A particle in a polyomino of 16 squares

· · · A B
C D E F G
H I J K ·
L M N O ·
P · · · ·

A to P are unit squares. Bound the lowest eigenvalue λ of the continuum −∇² in the lettered region, with ψ = 0 on its walls. Where is the coarse lower bound's slack?

Bounds are rounded outwards (lower ones down, upper ones up). Gaps come from the printed bounds.

Enlarging the region lowers λ, so the enclosing 5×5 box gives λ ≥ π²(1/25 + 1/25) ≥ 0.7895. Rounding it into a disc of the same area 16 also lowers it (Faber–Krahn), so λ ≥ 2.4048²π/16 ≥ 1.135. Along a wall-to-wall chord of length ℓ, the kinetic energy is at least π²/ℓ² per unit probability. Summed over the axis-parallel chords through a point, 1/ℓ² is 1/25 + 1/16 = 41/400 in C and F; 1/16 + 1/16 = 1/8 in H, K, L and O; 1/25 + 1/9 = 34/225 in D and E; 1/16 + 1/9 = 25/144 in I, J, M and N; 1/25 + 1/4 = 29/100 in G; 1/16 + 1/4 = 5/16 in A; and no less in B and P. So λ ≥ 41π²/400 ≥ 1.011.

The inscribed 4×3 rectangle CDEFHIJKLMNO gives λ ≤ 25π²/144 ≤ 1.714. A better trial state mixes the normalized ground states of three rectangles, each extended by zero: u₁ on CDEFHIJKLMNO (4×3, level 1.714), u₂ on ABFG (2×2, level 4.935) and u₃ on CHLP (1×4, level 10.49). Where they overlap, (∫uᵢuⱼ, ∫∇uᵢ·∇uⱼ) is (0.0231, −0.170) for u₁u₂; (0.213, 0.264) for u₁u₃. These are rounded to the safe side, and ψ = 50u₁ + 3u₂ + u₃ has ∫ψ² ≥ 2538.23 and ∫|∇ψ|² ≤ 4315.305, so λ ≤ 1.701.

Hersch's method gives each shared edge its own number p, and adds p∫ψ² over that edge to the energy on one side and −p∫ψ² on the other, which changes nothing in total. Each square then separates into intervals with these Robin coefficients at their ends (∞ at walls), and λ is at least the lowest square's level. The table gives each interval's two coefficients and its ground state, with rounded constants and coordinates measured within the square, and adds up the exact levels, each rounded down.

square | x ends: ground state | y ends: ground state | level ≥
A | (∞, 0.74): sin(1.94x) | (−1.62, ∞): sinh(1.45(1−y)) | 3.747 − 2.107 = 1.640
B | (−0.74, ∞): sin(0.861(1−x)) | (−0.68, ∞): sin(0.949(1−y)) | 0.740 + 0.900 = 1.640
C | (∞, −0.8): sin(0.759x) | (−0.62, ∞): sin(1.03(1−y)) | 0.576 + 1.057 = 1.633
D | (0.8, −0.06): cos(0.742x − 0.82) | (−0.61, ∞): sin(1.04(1−y)) | 0.550 + 1.082 = 1.632
E | (0.06, 0.21): cos(0.509x − 0.12) | (−0.49, ∞): sin(1.18(1−y)) | 0.258 + 1.382 = 1.640
F | (−0.21, 1.6): sin(0.842(1−x) + 0.48) | (−0.07, 1.62): sin(0.962(1−y) + 0.54) | 0.708 + 0.925 = 1.633
G | (−1.6, ∞): sinh(1.43(1−x)) | (∞, 0.68): sin(1.91y) | −2.031 + 3.657 = 1.626
H | (∞, −0.8): sin(0.759x) | (0.53, 0.62): cos(1.02y − 0.48) | 0.576 + 1.046 = 1.622
I | (0.8, −0.06): cos(0.742x − 0.82) | (0.57, 0.61): cos(1.04y − 0.50) | 0.550 + 1.072 = 1.622
J | (0.06, 0.63): cos(0.766x − 0.078) | (0.65, 0.49): cos(1.02y − 0.57) | 0.587 + 1.035 = 1.622
K | (−0.63, ∞): sin(1.02(1−x)) | (0.65, 0.07): cos(0.782y − 0.69) | 1.031 + 0.612 = 1.643
L | (∞, −0.57): sin(1.09x) | (2.89, −0.53): sin(0.676y + 0.23) | 1.184 + 0.457 = 1.641
M | (0.57, −0.03): cos(0.664x − 0.71) | (∞, −0.57): sin(1.09y) | 0.441 + 1.184 = 1.625
N | (0.03, 0.77): cos(0.802x − 0.037) | (∞, −0.65): sin(0.990y) | 0.643 + 0.979 = 1.622
O | (−0.77, ∞): sin(0.812(1−x)) | (∞, −0.65): sin(0.990y) | 0.659 + 0.979 = 1.638
P | (∞, ∞): sin(πx) | (∞, −2.89): sinh(2.87y) | 9.869 − 8.246 = 1.623

Hence λ ≥ 1.622, set by H, I, J and N. Subdividing tightens this. Each row below uses the optimal p on its grid for the lower bound, and Rayleigh–Ritz with piecewise biquadratic functions for the upper one. Graded parts grow as 1:3:5:… from both ends.

parts per side | numbers p | functions | lower | upper | gap/upper | time
1 | 22 | 45 | 1.628 | 1.681 | 3.2% | 10 ms
2 equal | 108 | 217 | 1.651 | 1.675 | 1.4% | 30 ms
4 equal | 472 | 945 | 1.6629 | 1.6726 | 0.58% | 70 ms
8 equal | 1968 | 3937 | 1.6678 | 1.6720 | 0.25% | 0.3 s
8 graded | 1968 | 3937 | 1.6694 | 1.6717 | 0.14% | 0.3 s
16 graded | 8032 | 16065 | 1.67093 | 1.67156 | 0.038% | 1.2 s

The certificate's 1.622 closes 91% of the gap between Faber–Krahn's 1.135 and the upper bound 1.67156.

With undivided squares, the best p makes all 16 levels equal, and their Lagrange multipliers act as probabilities. On the best trial state the 16 inequalities have a total slack of 1.67156 − 1.628 ≈ 0.044. The shares, uncertified, are:

square | multiplier | trial probability | slack
J | 24.5% | 24.6% | 2.0%
I | 22.2% | 23.6% | 0.5%
E | 8.8% | 8.4% | 7.6%
M | 7.4% | 7.7% | 1.5%
N | 7.3% | 7.7% | 0.1%
D | 7.0% | 7.6% | 0.1%
K | 6.4% | 6.0% | 6.1%
H | 4.8% | 5.2% | <0.1%
F | 5.0% | 3.2% | 60.7%
L | 2.0% | 2.0% | 11.5%
O | 1.7% | 1.8% | <0.1%
C | 1.5% | 1.7% | <0.1%
A | 0.5% | 0.2% | 4.3%
G | 0.5% | 0.2% | 4.0%
B | 0.3% | 0.1% | <0.1%
P | 0.1% | <0.1% | 1.4%
sum as rounded | 100.0% | 100.0% | 99.8%